One electron on the bare nuclei of CH₂FOP (SMILES O=C(F)P)

The 6 nuclei of CH₂FOP are fixed by this idealized Z-matrix, in bohr and degrees:
O1
C2 O1 2.3
F3 C2 2.5 O1 119
P4 C2 3.4 O1 120 F3 180
H5 P4 2.65 C2 97 O1 −115
H6 P4 2.65 C2 97 O1 −20
One nonrelativistic electron in ℝ³ has H = −½Δ − Σ Zᵢ/rᵢ in atomic units. We enclose the deepest levels of this ion, CH₂FOP³⁹⁺.

Bounds are rounded outwards (lower ones down, upper ones up). Percentages come from the printed numbers.

Near a nucleus Z, the other 5 attract by Φ + U₁ + U₂ + …, where the multipole Uₗ has the angular mean square (Mₗrˡ)²/(2l+1), so M₁ is the field. Its 1s level should be near e = −Z²/2 − Φ. Distances are shown rounded, but all sums use them unrounded.
O1: Φ = 6/2.3 + 9/4.14 + 15/4.97 + 1/6.25 + 1/4.98 ≈ 8.165, so e ≈ −40.165. The fields, 1.1 from C2, 0.61 from P4, 0.53 from F3, 0.040 from H6 and 1 more, combine to M₁ = 2.11; M₂ = 0.629 and M₃ = 0.226.
F3: Φ = 8/4.14 + 6/2.5 + 15/5.15 + 1/5.64 + 1/6.87 ≈ 7.567, so e ≈ −48.067. The fields, 0.96 from C2, 0.56 from P4, 0.47 from O1, 0.031 from H5 and 1 more, combine to M₁ = 1.88; M₂ = 0.520 and M₃ = 0.168.
P4: Φ = 8/4.97 + 6/3.4 + 9/5.15 + 2×1/2.65 ≈ 5.876, so e ≈ −118.376. The fields, 0.52 from C2, 0.34 from F3, 0.32 from O1, 0.14 from H5 and 1 more, combine to M₁ = 1.11; M₂ = 0.202 and M₃ = 0.072.

Cutting space into disjoint balls and their exterior, with Neumann conditions, lowers every level. For a nucleus alone in a ball of radius d, the slopes of hydrogen's regular s and p solutions at Zd give floors, in units of Z²: P (d = 1) has its first two levels above −0.501×225 and −0.126×225; F (d = 1.1) has its first two levels above −0.501×81 and −0.142×81; O (d = 0.9) has its first two levels above −0.501×64 and −0.167×64; C (d = 0.7) has no level under −0.522×36; H (d = 0.6) has no level under −2.557. In P4's ball the others attract by at most Σ Z/(distance − 1) ≈ 8/3.97 + 6/2.4 + 9/4.15 + 2×1/1.65, which rounds up to 7.9. The exterior's potential is harmonic, so it is lowest on some ball's surface. For each ball, here are that attraction, the floors under its first two levels, and the floor under the potential on its surface.
ball | others | first | second | surface
O1 | 11.2 | −43.3 | −21.9 | −20.1
C2 | 16.1 | −34.9 | – | −24.7
F3 | 11.1 | −51.7 | −22.7 | −19.3
P4 | 7.9 | −120.7 | −36.3 | −22.9
H6 (the worst H) | 12.5 | −15.1 | – | −14.2
So at most 3 levels lie under ρ = −36.3, set by P4's second level, and the ground energy is at least −120.7, against −800 for the united atom. The balls tried give no ρ a full hartree above the 1s levels of C, so those aren't enclosed.

With that count, Temple's lower bound lies about σ²/(−36.3 − e) under the energy of a trial function with variance σ². A plain 1s has σ² ≈ M₁²/Z² + 9M₂²/2Z⁴ + 45M₃²/Z⁶. The factor 1 + Σ Uₗ(1/(lZ²) + r/((l+1)Z)), over l ≤ L, cancels those multipoles and gains about 9M₁²/4Z⁴ + 15M₂²/2Z⁶ + 525M₃²/8Z⁸.
O1: σ² ≈ 2.11²/64 + 0.629²/910 + 0.226²/5825 ≈ 0.070, and with every remainder bounded it is at most 0.071, costing 0.071/3.87 = 0.018. Polarizing gains 0.0024 + 1.1×10⁻⁵ + 2.0×10⁻⁷, and leaves σ² ≤ 0.00068, 6.3×10⁻⁵, 4.9×10⁻⁵ for L = 1, 2, 3.
F3: σ² ≈ 1.88²/81 + 0.520²/1458 + 0.168²/11810 ≈ 0.044, and with every remainder bounded it is at most 0.044, costing 0.044/11.8 = 0.0037. Polarizing gains 0.0012 + 3.8×10⁻⁶ + 4.3×10⁻⁸, and leaves σ² ≤ 0.00026, 1.5×10⁻⁵, 1.2×10⁻⁵ for L = 1, 2, 3.
P4: σ² ≈ 1.11²/225 + 0.202²/11250 + 0.072²/253125 ≈ 0.0055, and with every remainder bounded it is at most 0.0055, costing 0.0055/82.1 = 6.7×10⁻⁵. Polarizing gains 5.5×10⁻⁵ + 2.7×10⁻⁸ + 1.3×10⁻¹⁰, and leaves σ² ≤ 4.0×10⁻⁶, 4.4×10⁻⁸, 2.2×10⁻⁸ for L = 1, 2, 3.

Lehmann's method treats the 3 functions together: if (H−λ)(H−ρ) is negative on the span of m of them, m levels lie between λ and ρ. Terms between sites are bounded by Cauchy–Schwarz. This and Ritz's upper bounds take 0.2 s of interval arithmetic. The table has each level's enclosure without polarization, its widths before rounding as L grows, and the best enclosure.
level | near | L=0 | widths at L=1, 2, 3 | best | width/Φ
1 | P4 | [−118.376309, −118.376241] | 5×10⁻⁸, 5×10⁻¹⁰, 2×10⁻¹⁰ | [−118.376295972, −118.376295970] | 3×10⁻⁸%
2 | F3 | [−48.0705, −48.0667] | 2×10⁻⁵, 1×10⁻⁶, 8×10⁻⁷ | [−48.0679380, −48.0679371] | 1×10⁻⁵%
3 | O1 | [−40.184, −40.165] | 0.0002, 1×10⁻⁵, 1×10⁻⁵ | [−40.16751, −40.16748] | 0.0004%

To more digits O1's e is in [−40.1650199, −40.1650198], so level 3 lies between 0.00246 and 0.00250 below it. The balls' −120.7 was 2.0% too low.